Is there a gap in a qubit chain with the moves 0110 ↔ 1010 and 1011 ↔ 1101?

Each site of an infinite chain has the states |0⟩, |1⟩, and H = Σhᵢ, where hᵢ acts on 4 consecutive sites as P₁ + P₂ + P₃, with orthogonal projectors on
P₁: |0110⟩ + |1010⟩
P₂: 3|1011⟩ − |1101⟩
P₃: the span of |0001⟩, |1001⟩, |1100⟩
Bound Δ, the infimum of the positive spectrum over all finite defects and domain walls between zero-energy states.

All bounds are rounded outwards (lower ones down, upper ones up). The percentage width comes from the printed bounds, as does the percentage after “at least”, which is rounded down.

The moves conserve the count N(1). Up to period 3, the repeating patterns on which no term acts are 0 and 1.

Upper bounds. H maps a finite defect in such patterns only to other shapes and positions of it, and any positive level among these is at least Δ (z is the Bloch phase per step, tried at ±1). A search of hundreds of defects for low levels gave these examples:
- …000 11 000… and …000 101 000… form a closed class, which stays in place. On it 2H = [[5,1], [1,3]]. Here the lowest level is (4 − √2)/2 ≤ 1.293.
- …000 111… cannot move. On it H = 1.
- …111 0 111… only hops, in steps of 1. On it 10H = 10 − 3z − 3z⁻¹. At z = 1 this is 2/5.

On 5 sites, h₁+h₂ splits the strings on which it acts into connected classes:
00001 (and 8 more with this spectrum): 1
00110 01010: [[1,1], [1,1]]/2, eigenvalues 0, 1
01011 01101 10101: [[9,−3,0], [−3,6,5], [0,5,5]]/10, characteristic polynomial x(20x² − 40x + 19), eigenvalues 0, (10 − √5)/10, (10 + √5)/10
01100 10100: [[3,1], [1,1]]/2, characteristic polynomial 2x² − 4x + 1, eigenvalues (2 − √2)/2, (2 + √2)/2
10110 11010: [[7,1], [1,3]]/5, characteristic polynomial 5x² − 10x + 4, eigenvalues (5 − √5)/5, (5 + √5)/5
10111 11011 11101: [[9,−3,0], [−3,10,−3], [0,−3,1]]/10, eigenvalues 0, 7/10, 13/10
11001: 2

On 7 sites, h₁+h₂+h₃+h₄ has these lowest classes:
0001011 0001101 0010101: [[19,−3,0], [−3,16,5], [0,5,5]]/10, characteristic polynomial 20x³ − 80x² + 89x − 20, eigenvalues 0.299, 1.57, 2.14
0001100 0010100: [[5,1], [1,1]]/2, characteristic polynomial x² − 3x + 1, eigenvalues (3 − √5)/2, (3 + √5)/2
0010110 0011010 0100110 0101010: [[14,2,0,0], [2,11,0,5], [0,0,15,5], [0,5,5,10]]/10, characteristic polynomial (2x − 3)(10x³ − 35x² + 35x − 9), eigenvalues 0.397, 1.18, 3/2, 1.92
the 9 strings connected to 0010111: eigenvalues 0.0239, 0.401, 0.716, 1.01, …
0011000 0101000 (and 1 more with this spectrum): [[3,1], [1,1]]/2, characteristic polynomial 2x² − 4x + 1, eigenvalues (2 − √2)/2, (2 + √2)/2
0101100 0110100 1001100 1010100: [[24,2,0,0], [2,11,0,5], [0,0,25,5], [0,5,5,10]]/10, characteristic polynomial 20x⁴ − 140x³ + 337x² − 315x + 87, eigenvalues 0.468, 1.43, 2.43, 2.67
the 10 strings connected to 0101111: eigenvalues 0.00252, 0.546, 0.635, 0.836, …

A short certificate, checked exactly, is M = 0.22{h₁,h₂} + 0.2{h₂,h₃} + 0.3{h₃,h₄} + 0.28{h₄,h₅} + 0.12{h₁,h₃} + 0.14{h₂,h₄} + 0.74{h₃,h₅} + 0.35{h₁,h₄} + 0.65{h₂,h₅} + {h₁,h₅} + ΣᵢΣ_P aᵢ(P) Pᵢ ≥ 0, where h = ΣP:
projector | a₁, a₂, a₃, a₄, a₅ | 1 − Σa
P₁ | 0.1, 0.15, 0.11, 0.12, 0.22 | 0.3
P₂ | 0.05, 0.13, 0.23, 0.2, 0.09 | 0.3
P₃ | 0.02, 0.3, 0.15, 0.2, 0.03 | 0.3
The anticommutators have total weight 1 at each distance up to 4, as in H², and farther terms commute and have products ≥ 0. So the translates of M add up to at most H² − 0.3H, and Δ ≥ 0.3.

Lower bounds. Let εₘ be the least nonzero level of m consecutive terms with open ends. Terms more than 3 apart commute, so their products are ≥ 0, and ‖h‖ ≤ 1. Squaring the block and adding its translates, as Knabe did, then gives Δ ≥ (mεₘ − 3²)/(m − 3), which no length below makes positive. More flexibly, a semidefinite program makes Σᵢⱼhᵢhⱼ/(m − |i − j|) − γΣhᵢ/m + Y⊗1 − 1⊗Y ≥ 0 on the block, where Y acts on the excited states of m − 1 terms, within each class of strings that they connect. Over all translates Y cancels and only distant products are missing, so H² ≥ γH and Δ ≥ γ.
m | largest matrix | εₘ ≥ | in the class of | unknowns in Y | γ | seconds
4 | 10 | 0.00252 | 0101111 | 85 | 0.221 | 0.3
5 | 19 | 0.000277 | 01011111 | 260 | 0.399999 | 0.7
6 | 34 | 0.00003 | 010111111 | – | not run | 0.1
7 | 62 | 0.000003 | 0101111111 | – | not run | 0.2
8 | 117 | 0.0000003 | 01011111111 | – | not run | 0.4
9 | 207 | 0.00000004 | 010111111111 | – | not run | 0.7

What mattered at m = 5. Each version of that inequality is limited by a worst block state (uncertified), whose products at distance 0, 1, … add up to about the best γ, in units of its energy. With Y = 0 it has 48, <1, 50, 2, <1% of its energy on successive terms, whereas Y forces equal shares.
version | % of its energy in the leading parts of h | products by distance | γ
Y = 0 | P₂: 52, P₁: 48 | 1.000, −0.074, −1.569, 0.011, 0.0003 | none
no products beyond distance 3 | P₂: 100 | 1.000, −0.600, ≈0, ≈0 | 0.399999
full | P₂: 100 | 1.000, −0.600, ≈0, ≈0, ≈0 | 0.399999

So 0.399999 ≤ Δ ≤ 2/5, a width of under 0.001% of the upper bound. The level ε₉ ≤ 0.00000005, with 46, <1, 51, 3, <1, ≈0, ≈0, ≈0, ≈0% of its energy on successive terms, lies at least 99% below Δ: the ends put it inside the bulk gap.